Bosons at fillings 2/3, 3/2 and 10 of the lowest Landau level, with dipolar repulsion and a contact force

Spinless bosons on the infinite plane are confined to the lowest Landau level, with ν particles per flux quantum. Lengths are in magnetic lengths. Parallel dipoles stand side by side in a frozen Gaussian transverse state with oscillator length 0.1. The net contact term is tuned to zero, and the rest falls as 1/r³. The pair potential is v(r) = 5 (4/√π) ∫₀^∞ s² exp(−s²r²) ds/(1 + 0.02s²)^(3/2). A contact force adds the pseudopotential V₀ = 1. We bound ε, the least interaction energy per particle less the uniform mean field, in this projected model.

Bounds are rounded outwards: lower ones and their terms down, and upper ones (the trial states' energies) up. Gaps and percentages come from the printed numbers.

The guiding centres Rⱼ have a structure factor s = ⟨|Σⱼ exp(ik·Rⱼ)|²⟩/N ≥ 0, averaged over angles and without the mean density's peak. Write x = k² and [f] = ∫s f exp(−x/2) dx. A particle has on average aₘ = 2ν − 2(−1)ᵐ + [Lₘ] ≥ 0 partners of relative angular momentum m, with Laguerre's Lₘ(x). The statistics make aₘ = 0 for odd m. With U = 1 + v̂/(4π), ε = ε₀ + [U]/2, where ε₀ = −½∫U exp(−x/2) dx = −18.18, rounded down. Since s ≥ 0, any W ≤ U has [W] ≤ [U]. A certificate is a W whose moment the constraints bound from below. Interval arithmetic proves each inequality for all x > 0.

ν = 2/3.
W = 17.6L₀ + 0.4L₁ = 18 − 0.4x ≤ U

x | 0.5 | 1 | 2 | 4 | 6 | 10 | 15
U | 19.27 | 18.63 | 17.78 | 16.65 | 15.86 | 14.70 | 13.66
W | 17.80 | 17.60 | 17.20 | 16.40 | 15.60 | 14.00 | 12.00

So [W] = 34.4 − 36ν + 17.6a₀, and ε ≥ −18.18 + 5.20 = −12.98.

ν = 3/2.
W = −2.8L₁ + 0.4L₃ = −2.4 + 1.6x + 1.2x²/2 − 0.4x³/6 ≤ U

x | 0.5 | 1 | 2 | 4 | 7.4 | 10 | 15 | 48.2
U | 19.27 | 18.63 | 17.78 | 16.65 | 15.40 | 14.70 | 13.66 | 10.18
W | −1.46 | −0.27 | 2.67 | 9.33 | 15.28 | 6.93 | −68.40 | −6000

So [W] = 4.8 + 4.8ν, and ε ≥ −18.18 + 6.00 = −12.18.

ν = 10. Use the same certificate.

So [W] = 4.8 + 4.8ν, and ε ≥ −18.18 + 26.40 = 8.22.

From above, a condensate with one vortex in each cell of area 2π has ε = νΣU(G²) exp(−G²/2), over nonzero reciprocal vectors. The triangular lattice's first shells, of six each, have G² = 4π/√3 times 1, 3 and 4, where U = 15.45, 12.61 and 11.76. The table sums all shells, unrounded. Laughlin's 1/p state has aₘ = 0 for m < p, so its energy is at most the largest that the constraints then allow.

State | ν = 2/3 | ν = 3/2 | ν = 10
triangular vortex lattice | 1.7 | 3.7 | 24.7
square vortex lattice | 1.9 | 4.3 | 28.3
domains of Laughlin's 1/2 and a vortex lattice | −1.2 (lattice at ν = 1) | 7.0 (lattice at ν = 7/4) | –

Optimized lower bounds follow, first from the pair constraints up to a given m, and last with one group of them left out.

Constraints | ν = 2/3 | ν = 3/2 | ν = 10 | Time
s ≥ 0 alone | −18.2 | −18.2 | −18.2 | –
m ≤ 1 | −12.9 | −18.2 | −18.2 | 0.02 s
m ≤ 3 | −12.9 | −12.2 | 8.4 | 0.03 s
m ≤ 5 | −12.9 | −11.5 | 9.3 | 0.05 s
m ≤ 7 | −12.9 | −11.5 | 9.3 | 0.04 s
m ≤ 11 | −12.9 | −11.4 | 9.4 | 0.05 s
m ≤ 15 | −12.9 | −11.4 | 9.5 | 0.06 s
m ≤ 19 | −12.9 | −11.4 | 9.5 | 0.07 s
m ≤ 19 without the statistics' zeros | −12.9 | −18.2 | −18.2 | –
m ≤ 19 without aₘ ≥ 0 | −14.1 | −12.1 | 8.9 | –

With gaps relative to |ε₀|:
At ν = 2/3, −12.9 ≤ ε ≤ −1.2 (64%).
At ν = 3/2, −11.4 ≤ ε ≤ 3.7 (83%).
At ν = 10, 9.5 ≤ ε ≤ 24.7 (84%).

The first amplitudes at the relaxations' optima are uncertified, and 0 means under 0.0005.

m | 0 | 2 | 4 | 6
pseudopotential Vₘ | 18.9 | 0.272 | 0.0862 | 0.0453
ν = 2/3: aₘ with pair constraints | 0 | 4.84 | 1.55 | 0
ν = 3/2: aₘ with pair constraints | 1.87 | 10.47 | 0 | 8.32
in the best trial state | 3.48 | 9.20 | 0 | 12.86
ν = 10: aₘ with pair constraints | 21.58 | 62.65 | 0 | 80.25
in the best trial state | 23.19 | 61.31 | 0 | 85.71